Squares of differential operators for a quartic dispersion

(a) On the line, with p = −i d/dx, let H = p⁴ + 2px²p + 3p² + 3x⁴ − 3x². Enclose E₀, the infimum of ⟨H⟩.
(b) As in (a), with H = p⁴ + 3px²p + 3p² + 3x⁴ − 3x².
(c) As in (a), with H = p⁴ + 6px²p + 3p² + 3x⁴ − 3x².

Bounds are rounded outwards (lower ones down, upper ones up). Gaps and percentages come from the rounded numbers as printed.

(a) H is real, so take ψ real. Products are reduced by parts: ∫fψψ′ = −½∫f′ψ², ∫fψ′ψ″ = −½∫f′ψ′² and ∫fψψ″ = ∫(½f″ψ² − fψ′²).

The squares
  ‖ψ″ − x²ψ + ψ‖² = ⟨p⁴ + 2px²p − 2p² + x⁴ − 2x² − 1⟩
  2‖x²ψ − (5/6)ψ‖² = ⟨2x⁴ − (10/3)x² + 25/18⟩
  5‖ψ′ + (2/3)xψ‖² = ⟨5p² + (20/9)x² − 10/3⟩
  (1/9)‖xψ‖² = ⟨(1/9)x²⟩
add up to ⟨H − 53/18⟩, so E₀ ≥ 53/18 > 2.944.

Mixing xψ′ into the squares does better:
  ‖ψ″ + (17/10)x²ψ + (23/10)xψ′ + (4/5)ψ‖² = ⟨p⁴ + (189/100)px²p − (39/10)p² + (289/100)x⁴ − (901/100)x² + 11/5⟩
  (11/100)‖x²ψ + (9/11)xψ′ − (6/11)ψ‖² = ⟨(81/1100)px²p + (11/100)x⁴ − (39/100)x² + 9/110⟩
  (2/55)‖xψ′ + (1/4)ψ‖² = ⟨(2/55)px²p − 3/440⟩
  (69/10)‖ψ′ + (22/23)xψ‖² = ⟨(69/10)p² + (726/115)x² − 33/5⟩
  (2/23)‖xψ‖² = ⟨(2/23)x²⟩
These add up to ⟨H − 173/40⟩, so E₀ ≥ 173/40 = 4.325.

The state e^(−x²/2) has ⟨p⁴⟩ = 3/4, ⟨px²p⟩ = 3/4, ⟨p²⟩ = 1/2, ⟨x⁴⟩ = 3/4 and ⟨x²⟩ = 1/2, so E₀ ≤ 3/4 + 3/2 + 3/2 + 9/4 − 3/2 = 9/2 = 4.5.

So 4.325 ≤ E₀ ≤ 4.500, a gap of 4.2% of the height above the least value of H's Weyl symbol (4.20). Numerically (uncertified) E₀ ≈ 4.4537. On the same scale the lower bounds 2.944 and 4.325 miss it by 36% and 3.1%, and the upper by 1.1%.

(b) The squares
  ‖ψ″ − (3/2)x²ψ + (3/2)ψ‖² = ⟨p⁴ + 3px²p − 3p² + (9/4)x⁴ − (9/2)x² − 3/4⟩
  (3/4)‖x²ψ − (2/3)ψ‖² = ⟨(3/4)x⁴ − x² + 1/3⟩
  6‖ψ′ + (5/8)xψ‖² = ⟨6p² + (75/32)x² − 15/4⟩
  (5/32)‖xψ‖² = ⟨(5/32)x²⟩
add up to ⟨H − 25/6⟩, so E₀ ≥ 25/6 > 4.166.

Mixing xψ′ into the squares does better:
  ‖ψ″ + (173/100)x²ψ + (127/50)xψ′ + (89/100)ψ‖² = ⟨p⁴ + (7479/2500)px²p − (108/25)p² + (29929/10000)x⁴ − (12629/1250)x² + 3983/2000⟩
  (71/10000)‖x²ψ + (58/71)xψ′ − (97/71)ψ‖² = ⟨(841/177500)px²p + (71/10000)x⁴ − (23/625)x² + 3007/142000⟩
  (13/3550)‖xψ′ + 2ψ‖² = ⟨(13/3550)px²p + 13/1775⟩
  (183/25)‖ψ′ + (361/366)xψ‖² = ⟨(183/25)p² + (130321/18300)x² − 361/50⟩
  (341/18300)‖xψ‖² = ⟨(341/18300)x²⟩
These add up to ⟨H − 26/5⟩, so E₀ ≥ 26/5 = 5.2.

The state e^(−x²/2) has ⟨p⁴⟩ = 3/4, ⟨px²p⟩ = 3/4, ⟨p²⟩ = 1/2, ⟨x⁴⟩ = 3/4 and ⟨x²⟩ = 1/2, so E₀ ≤ 3/4 + 9/4 + 3/2 + 9/4 − 3/2 = 21/4 = 5.25.

So 5.200 ≤ E₀ ≤ 5.250, a gap of 1.1% of the height above the least value of H's Weyl symbol (4.49). Numerically (uncertified) E₀ ≈ 5.2393. On the same scale the lower bounds 4.166 and 5.200 miss it by 24% and 0.88%, and the upper by 0.24%.

(c) The squares
  ‖ψ″ − (27/16)x²ψ + (13/8)ψ‖² = ⟨p⁴ + (27/8)px²p − (13/4)p² + (729/256)x⁴ − (351/64)x² − 47/64⟩
  (39/256)‖x²ψ − (34/39)ψ‖² = ⟨(39/256)x⁴ − (17/64)x² + 289/2496⟩
  (21/8)‖xψ′‖² = ⟨(21/8)px²p⟩
  (25/4)‖ψ′ + (33/50)xψ‖² = ⟨(25/4)p² + (1089/400)x² − 33/8⟩
  (11/400)‖xψ‖² = ⟨(11/400)x²⟩
add up to ⟨H − 185/39⟩, so E₀ ≥ 185/39 > 4.743.

Mixing xψ′ into the squares does better:
  ‖ψ″ + (5/3)x²ψ + 3xψ′ + (5/4)ψ‖² = ⟨p⁴ + (17/3)px²p − (11/2)p² + (25/9)x⁴ − (65/6)x² + 55/48⟩
  (2/9)‖x²ψ + (9/8)xψ′ − (3/8)ψ‖² = ⟨(9/32)px²p + (2/9)x⁴ − (11/12)x² + 1/8⟩
  (5/96)‖xψ′ + (1/5)ψ‖² = ⟨(5/96)px²p − 1/120⟩
  (17/2)‖ψ′ + (103/102)xψ‖² = ⟨(17/2)p² + (10609/1224)x² − 103/12⟩
  (101/1224)‖xψ‖² = ⟨(101/1224)x²⟩
These add up to ⟨H − 1757/240⟩, so E₀ ≥ 1757/240 > 7.320.

The state e^(−x²/2) has ⟨p⁴⟩ = 3/4, ⟨px²p⟩ = 3/4, ⟨p²⟩ = 1/2, ⟨x⁴⟩ = 3/4 and ⟨x²⟩ = 1/2, so E₀ ≤ 3/4 + 9/2 + 3/2 + 9/4 − 3/2 = 15/2 = 7.5.

So 7.320 ≤ E₀ ≤ 7.500, a gap of 3.5% of the height above the least value of H's Weyl symbol (5.21). Numerically (uncertified) E₀ ≈ 7.4645. On the same scale the lower bounds 4.743 and 7.320 miss it by 52% and 2.8%, and the upper by 0.68%.